A one-dimensional cluster A₂BC with contact forces

The real line holds two bosons A of mass 1, one particle B of mass 3 and one particle C of mass 5. H = Σpᵢ²/2mᵢ + Σgᵢⱼδ(xᵢ − xⱼ) over six pairs (ħ = 1), where g(AA) = −2, g(AB) = −2, g(AC) = 1 and g(BC) = −2. Is A₂BC stable, and where is the bottom E of its spectrum?

Decimal bounds, including those on the margin of stability, are rounded outwards (lower ones down, upper ones up). Percentages come from the printed bounds.

A pair of reduced mass μ has the cusp exp(−κ|x|), with κ = −μg: κ(AA) = 2 × 1/2 = 1, κ(AB) = 2 × 3/4 = 3/2, κ(AC) = −1 × 5/6 = −5/6 and κ(BC) = 2 × 15/8 = 15/4. So A₂ is bound at −½ × 1 × 2 = −1, AB is bound at −½ × 3/2 × 2 = −3/2 and BC is bound at −½ × 15/4 × 2 = −15/4.

Hall–Post: the internal kinetic energy is the sum of the pairs' relative ones with weights (mᵢ + mⱼ)/10, and each weight divides that pair's energy. Dropping the AC repulsion leaves E ≥ −1/(1/5) − 2 × (3/2)/(2/5) − (15/4)/(4/5) = −275/16 = −17.1875.

Barta: E is at least the least Hψ/ψ of any positive ψ. The product ψ of the six cusps cancels every δ, and decays in each gap at the rate a = Σκ of the pairs spanning it. With vᵢ = −∂ᵢ ln ψ/mᵢ, the six orderings up to reflection have
ordering | a | v | Hψ/ψ = −Σ½mv² | probability
AABC | 5/3, 4/3, 25/12 | −5/3, 1/3, −1/4, 5/12 | −25/18 − 1/18 − 3/32 − 125/288 = −71/36 | 0.5002
AACB | 5/3, 4/3, 27/4 | −5/3, 1/3, −13/12, 9/4 | −25/18 − 1/18 − 845/288 − 243/32 = −431/36 | 0.1544
ABAC | 5/3, 65/12, 25/12 | −5/3, −5/4, 10/3, 5/12 | −25/18 − 75/32 − 50/9 − 125/288 = −175/18 | 0.1231
ABCA | 5/3, 65/12, 5/3 | −5/3, −5/4, 3/4, 5/3 | −25/18 − 75/32 − 45/32 − 25/18 = −235/36 | 0.1539
ACAB | 5/3, 65/12, 27/4 | −5/3, −3/4, −4/3, 9/4 | −25/18 − 45/32 − 8/9 − 243/32 = −203/18 | 0.0380
BAAC | 27/4, 65/12, 25/12 | −9/4, 4/3, 10/3, 5/12 | −243/32 − 8/9 − 50/9 − 125/288 = −521/36 | 0.0304
The least value, in BAAC, proves E ≥ −521/36 ≥ −14.4723. The probabilities go as 1/Πa, and averaging with their unrounded values gives E ≤ −5.9049.

The v need not be a gradient. Squaring ∂ᵢ + mᵢvᵢ proves E ≥ −max Σ½mv² whenever the separation speeds of two neighbours, before and after their exchange, add up to at least −2g: 4 for AA, 4 for AB, −2 for AC and 4 for BC. The optimum rounds to this, with v reversed and negated in mirror images.
ordering | v | Σ½mv²
AABC | −2.92, −0.92, −0.42, 1.01 | 7.50125
AACB | −1.44, 0.56, −0.85, 1.72 | 7.43745
ABAC | −2.25, −0.52, 2.98, 0.17 | 7.4493
ABCA | −2.17, −1.18, 0.82, 1.63 | 7.4525
ACAB | −1.34, −0.59, −1.18, 1.83 | 7.4876
BAAC | −1.41, 0.86, 2.86, 0.11 | 7.472
In AABC, for instance, AA has 2 × 2 = 4, AB has 0.5 + 3.5 = 4 with ABAC and BC has 1.43 + 2.57 = 4 with AACB. Hence E ≥ −7.50125.

For an upper bound, let the rate in a gap depend freely on the two groups that it separates: a = 2.1 for A–ABC, 6 for B–A₂C, 3.2 for C–A₂B, 2.4 for A₂–BC and 5.5 for AB–AC.
ordering | probability, rounded to sum to 1 | v | Σ½mv² | contacts Σga
AABC | 0.3311 | −2.1, −0.3, −4/15, 0.64 | 3.381 | −4.2 − 4.8 − 6.4 = −15.4
AACB | 0.1766 | −2.1, −0.3, −0.72, 2 | 9.546 | −4.2 + 2.4 − 12 = −13.8
ABAC | 0.1445 | −2.1, −17/15, 2.3, 0.64 | 7.801 | −4.2 − 11 + 3.2 = −12
ABCA | 0.2202 | −2.1, −17/15, 0.68, 2.1 | 7.493 | −4.2 − 11 + 2.1 = −13.1
ACAB | 0.0770 | −2.1, −0.68, −0.5, 2 | 9.486 | 2.1 + 5.5 − 12 = −4.4
BAAC | 0.0506 | −2, 0.5, 2.3, 0.64 | 9.794 | −12 − 11 + 3.2 = −19.8
The unrounded entries give E ≤ −6.6864, and sums of 3, 8 and 24 such functions, with identical particles told apart and then symmetrized, give −6.7870, −6.8897 and −6.9266 (0.92 s).

Against E ≤ −6.9266, relative gaps are 148% for Hall–Post, 109% for Barta and 7.8% for the unrounded v, whose bound is −7.4639 (10 ms). Dropping the AC repulsion lowers that to −9.484. Uncertified, the optimum's multipliers (and the trial state) give probability 0.236 (0.286) to AABC, 0.122 (0.232) to ABCA and 0.232 (0.190) to AACB, the trial state's three likeliest orderings, while ⟨δ⟩ is 1.45 (1.35) for AA, 1.70 (1.59) for AB, 0.47 (0.93) for AC and 3.09 (3.34) for BC.

The same bound on the fragments gives thresholds of at least −5.3394 for C + A₂B, −19/4 for A₂ + BC, at least −4.6093 for A + ABC, −3/2 for AB + AC and at least −1.0001 for B + A₂C. So A₂BC is stable, by at least 1.5872, or about 23% of |E|.